Barta bounds for the 5gφ level of AlHe¹⁴⁺ at R = 1

An electron in ℝ³ has H = −½Δ − 13/r_A − 2/r_B in atomic units, with A and B fixed 1 apart. With ξ = r_A+r_B and η = r_B−r_A, 5gφ is ρ³e^(3iφ)f(ξ)g(η), in cylindrical ρ and φ, where f has no node and g has one node. We enclose its energy E without any integral.

Bounds are rounded outwards (lower ones down, upper ones up). Gaps come from the printed bounds.

For E = −2p², 2r_Ar_B(H−E) acts on fg as the sum of
X = −(ξ²−1)∂² − 8ξ∂ + p²(ξ²−1) − 15ξ and Y = −(1−η²)∂² + 8η∂ + p²(1−η²) − 11η.
X's lowest eigenvalue α and Y's second β grow with p and cancel at 5gφ, so α + β ≥ 0 at some p proves E ≥ −2p². Barta's inequality, applied between the nodes, keeps them within the ranges of Xf/f and Yg/g for trial functions with the right numbers of nodes. These ratios have poles unless Xf and Yg vanish at the nodes.

From below, take p = 1.4905, t = (ξ−1)/(ξ+1) in [0,1), and f = (ξ+1)^(1.0319) e^(−1.4905ξ)h(t). Then Xf/f has the term (2.981×5.0319 − 15)ξ ≥ 0.0000939, and the rest is −7.2037 − 4.1605t − [t(1−t)²h″ + (4 − 5.8982t − 4.0638t²)h′]/h. Put h = exp(∫v dt) with v = 0.4097. That makes the rest
−8.8425 − 1.9119t + 2.0006t² − 0.1679t³,
whose turning and end values are −8.8425 at t = 0, −9.3195 at 0.51 and −8.9216 at 1. Adding the ξ term's 0.0000939, α ≥ −9.320.
Put g = (η−0.2633)exp(∫v dη) with v = ℓ + (η−0.2633)(0.0866 − 0.0167η), where ℓ ≈ 1.1317 has the least degree that makes Yg vanish at 0.2633. Then Yg/g = 2.2216 − 11η − 2.2216η² − (1−η²)(1.3206 + 0.1684η − 0.0288η² − 0.0030η³ + 0.0003η⁴) + 8η(1.1089 + 0.0910η − 0.0167η²) − (−8.4227 − 2.2967η − 0.1732η² + 0.0334η³), the last bracket coming from differentiating the factor (η−0.2633). That is
9.3238 − 0.0009η + 0.0289η² + 0.0044η³ − 0.0290η⁴ − 0.0030η⁵ + 0.0003η⁶,
whose turning and end values are 9.3234 at η = −1, 9.3306 at −0.69, 9.3238 at 0.02, 9.3314 at 0.72 and 9.3244 at 1. So β ≥ 9.323, α + β ≥ 0.003, and E ≥ −2(1.4905)² ≥ −4.4432. Here and below, coefficients are shown rounded, but each step and value uses the exact ones.

From above, take p = 1.47, and f = (ξ+1)^(1.1) e^(−1.47ξ)h(t). Then Xf/f has the term (2.94×5.1 − 15)ξ ≤ −0.006, and the rest is −7.634 − 4.51t − [t(1−t)²h″ + (4 − 5.68t − 4.2t²)h′]/h. Put h = exp(∫v dt) with v = 0.46. That makes the rest
−9.474 − 2.109t + 2.355t² − 0.212t³,
whose turning and end values are −9.474 at t = 0, −9.967 at 0.48 and −9.439 at 1. Adding the ξ term's −0.006, α ≤ −9.44.
Put g = (η−0.26)exp(∫v dη) with v = ℓ + (η−0.26)(0.08 − 0.01η), where ℓ ≈ 1.115 has the least degree that makes Yg vanish at 0.26. Then Yg/g = 2.161 − 11η − 2.161η² − (1−η²)(1.281 + 0.161η − 0.015η² − 0.002η³ + 0.0001η⁴) + 8η(1.095 + 0.083η − 0.01η²) − (−8.420 − 2.251η − 0.16η² + 0.02η³)
= 9.300 − 0.153η − 0.044η² + 0.062η³ − 0.015η⁴ − 0.002η⁵ + 0.0001η⁶,
whose turning and end values are 9.333 at η = −1, 9.361 at −0.65 and 9.148 at 1. So β ≤ 9.37, α + β ≤ −0.07, and E ≤ −2(1.47)² ≤ −4.32.

At p = 1.4905, α's floor −9.320 becomes −11.37 without the coefficient 0.4097. At p = 1.4905, β's floor 9.323 becomes 6.75 with the node 0.2633 at 0.2133, 7.06 with the node 0.2633 at 0.3133, 8.44 without the coefficient 0.0866 and 9.15 without the coefficient −0.0167. Without (ξ+1)^(1.0319), Xf/f would fall like −3.076ξ and give no bound.

Tuning p, the nodes and the polynomials in the two exponents, of the listed degrees in t and η, gives these bounds on E. It starts from a fit to the finite-difference results below. The slack is how far the floors lie under α and β at the true p.
degrees | lower | upper | gap/(−E) | slack under α, β | time
0, 1 | −4.92 | −3.90 | 23% | 2, 0.8 | 20 ms
0, 2 | −4.77 | −3.93 | 19% | 2, 0.05 | 50 ms
1, 3 | −4.443 | −4.357 | 1.9% | 0.02, 0.004 | 70 ms
1, 4 | −4.442 | −4.357 | 1.9% | 0.02, 4×10⁻⁵ | 60 ms
2, 5 | −4.4387 | −4.4371 | 0.036% | 0.004, 2×10⁻⁶ | 60 ms
3, 7 | −4.43807 | −4.43789 | 0.0041% | 8×10⁻⁵, <10⁻⁶ | 80 ms
4, 9 | −4.4380539 | −4.4380479 | 0.00014% | 2×10⁻⁵, <10⁻⁶ | 0.1 s

Finite differences, uncertified, give E ≈ −4.43805 and α = −β ≈ −9.326, with g vanishing at η ≈ 0.263.